Ground-state bootstrap of coupled anharmonic modes

On the whole of ℝ², with ħ = 1, H = ½(p_x² + p_y²) + V and
  V = 2x² + x⁴ + 0.5y² + 0.25y⁴ − x³y + xy + 0.5xy².
Bound the ground energy E₀ on both sides.

Bounds, including derived ones, are rounded outwards (lower ones down, upper ones up). Widths and growth factors come from the printed numbers, and keep two significant digits.

The partial derivatives of V are
  V_x = 4x³ − 3x²y + 0.5y² + 4x + y
  V_y = −x³ + y³ + xy + x + y
Stationarity, ⟨[H, O]⟩ = 0, gives
  O = xp_x: ⟨p_x²⟩ = 4⟨x⁴⟩ − 3⟨x³y⟩ + 0.5⟨xy²⟩ + 4⟨x²⟩ + ⟨xy⟩
  O = yp_y: ⟨p_y²⟩ = −⟨x³y⟩ + ⟨y⁴⟩ + ⟨xy²⟩ + ⟨xy⟩ + ⟨y²⟩
  O = p_x: 4⟨x³⟩ − 3⟨x²y⟩ + 0.5⟨y²⟩ + 4⟨x⟩ + ⟨y⟩ = 0
  O = p_y: −⟨x³⟩ + ⟨y³⟩ + ⟨xy⟩ + ⟨x⟩ + ⟨y⟩ = 0
So E₀ = ⟨ε⟩, with ε = 3x⁴ − 3x³y + 0.75y⁴ + 1.25xy² + 4x² + 2xy + y².

Every state has ⟨O†O⟩ ≥ 0, and the ground state also has ⟨O†[H, O]⟩ ≥ 0, as O cannot lower its energy. For O = ∂_x + W, with a polynomial W, these are ⟨P⟩ ≥ 0 and ⟨N⟩ ≥ 0, where
  P = xV_x + W² − W_x, N = ½V_xx − 2WV_x + 0.5|∇W|², and likewise in the other variables.

From below:
  O = ∂_x − 0.04 + 2.2x + 0.22y − 0.09x² − 0.03xy + 0.28y²: P₁ = 4.0081x⁴ − 2.9946x³y − 0.0495x²y² − 0.0168xy³ + 0.0784y⁴ − 0.396x³ − 0.1716x²y + 1.7188xy² + 0.1232y³ + 8.8472x² + 1.9704xy + 0.026y² + 0.004x + 0.0124y − 2.1984
  O = ∂_y − 0.05 + 0.25x + 1.1y + 0.19x² − 0.09xy − 0.04y²: P₂ = 0.0361x⁴ − 1.0342x³y − 0.0071x²y² + 0.0072xy³ + 1.0016y⁴ + 0.095x³ + 0.373x²y + 0.782xy² − 0.088y³ + 0.0435x² + 1.559xy + 2.214y² + 0.065x − 0.03y − 1.0975
  ε − 0.5P₁ − 0.5P₂ = 0.9779x⁴ − 0.9856x³y + 0.0283x²y² + 0.0048xy³ + 0.21y⁴ + 0.1505x³ − 0.1007x²y − 0.0004xy² − 0.0176y³ − 0.44535x² + 0.2353xy − 0.12y² − 0.0345x + 0.0088y + 1.64795
This equals 1.516 + vᵀGv, where the positive pivots of G's Gaussian elimination show that it is a sum of squares:
  v = (y², xy, x², y, x, 1), G = [0.21, 0.0024, −0.13, −0.0088, −0.009, −0.071; 0.0024, 0.2883, −0.4928, 0.0088, −0.042, 0.14; −0.13, −0.4928, 0.9779, −0.00835, 0.07525, −0.24; −0.0088, 0.0088, −0.00835, 0.022, −0.02235, 0.0044; −0.009, −0.042, 0.07525, −0.02235, 0.03465, −0.01725; −0.071, 0.14, −0.24, 0.0044, −0.01725, 0.13195], pivots ≈ 0.21, 0.29, 0.060, 0.021, 0.0067, 0.0054
Hence E₀ ≥ 1.516.

From above:
  O = ∂_x + 2.9x − 0.1y: N₃ = −23.2x⁴ + 18.2x³y − 0.6x²y² − 2.9xy² + 0.1y³ − 17.2x² − 8xy + 0.2y² + 6.21
  O = ∂_y − 0.1x + 1.8y: N₄ = −0.2x⁴ + 3.6x³y + 0.2xy³ − 3.6y⁴ + 0.2x²y − 3.6xy² + 0.2x² − 3.4xy − 2.1y² + 0.5x + 2.125
  −ε − 0.2N₃ − 0.32N₄ − 0.03V_x = 1.704x⁴ − 1.792x³y + 0.12x²y² − 0.064xy³ + 0.402y⁴ − 0.12x³ + 0.026x²y + 0.482xy² − 0.02y³ − 0.624x² + 0.688xy − 0.383y² − 0.28x − 0.03y − 1.922
This equals −2.23 + vᵀGv:
  v = (y², xy, x², y, x, 1), G = [0.402, −0.032, −0.238, −0.01, 0.237, −0.205; −0.032, 0.596, −0.896, 0.004, −0.037, 0.329; −0.238, −0.896, 1.704, 0.05, −0.06, −0.408; −0.01, 0.004, 0.05, 0.027, 0.015, −0.015; 0.237, −0.037, −0.06, 0.015, 0.192, −0.14; −0.205, 0.329, −0.408, −0.015, −0.14, 0.308], pivots ≈ 0.40, 0.59, 0.15, 0.011, 0.032, 0.017
Hence E₀ ≤ 2.23.

Give weight 1 to x and y and weight 2 to each momentum. Both conditions, for all O up to a total weight, and stationarity, for products of two such O, form a semidefinite program in the moments. Its least and greatest ⟨H⟩ bound E₀, and its duals are checked exactly. The width between the bounds is relative to the zero-point energy, E₀ − min V ≈ 1.75.

constraints | free moments | lower | upper | width | seconds
⟨V⟩ with position moments only | 14 | −0.0001 | none | — | 0.01
weight 2, without ⟨O†[H, O]⟩ ≥ 0 | 11 | 1.55 | none | — | 0.02
weight 2 (8 operators) | 17 | 1.55 | 2.14 | 0.34 | 0.02
weight 3 (16 operators) | 35 | 1.7521 | 1.766 | 0.0079 | 0.08
weight 4 (30 operators) | 52 | 1.7531355 | 1.753224 | 5.1×10⁻⁵ | 0.4
weight 5 (50 operators) | 85 | 1.75313931 | 1.75313938 | 4.0×10⁻⁸ | 2

Trial states give E₀ ≤ 1.7603 (Hartree product) and E₀ ≤ 1.75313932 (44 oscillator states a variable). The bootstrap's upper bound passes the first at weight 4.

With constraints left out at weight 4, each bound's distance from the opposite end of the best interval, [1.75313931, 1.75313932], grows by the factor in brackets:

restriction | lower | upper
momenta appear in no product | 1.7494 (×980) | 2.01 (×3000)
no product of two momenta | 1.753112 (×7.2) | 1.75326 (×1.4)
no O above weight 2 mixes variables | 1.7514 (×460) | 1.7599 (×80)
no O of weight 4 acts on x | 1.75262 (×140) | 1.7612 (×95)
no O of weight 4 acts on y | 1.75275 (×100) | 1.7590 (×69)

The same constraints bound other means. The further columns are uncertified.

mean of | certified at weight 4 | a loose optimum at weight 2, without ⟨O†[H, O]⟩ ≥ 0 | Hartree product state
x | [−0.02957, −0.02951] | −0.033 | −0.029
y | [0.01356, 0.01367] | 0.025 | 0.0065
x² | [0.20131, 0.20139] | 0.24 | 0.20
y² | [0.36176, 0.36199] | 0.46 | 0.36
xy | [−0.01673, −0.01667] | −0.049 | −0.00019
x⁴ | [0.11569, 0.11575] | 0.093 | 0.11
p_x² | [1.26140, 1.26152] | 1.09 | 1.26

The covariance of x and y is in [−0.01633, −0.01626], so they are anticorrelated. The variance of x is at least 0.2, so the dipole sum rule makes its polarizability at least 4 × 0.2² ≥ 0.160. The harmonic approximation min V + ½Σω, with min V ≈ 0 and ω ≈ 0.83, 2.07, gives 1.45, which is provably too low.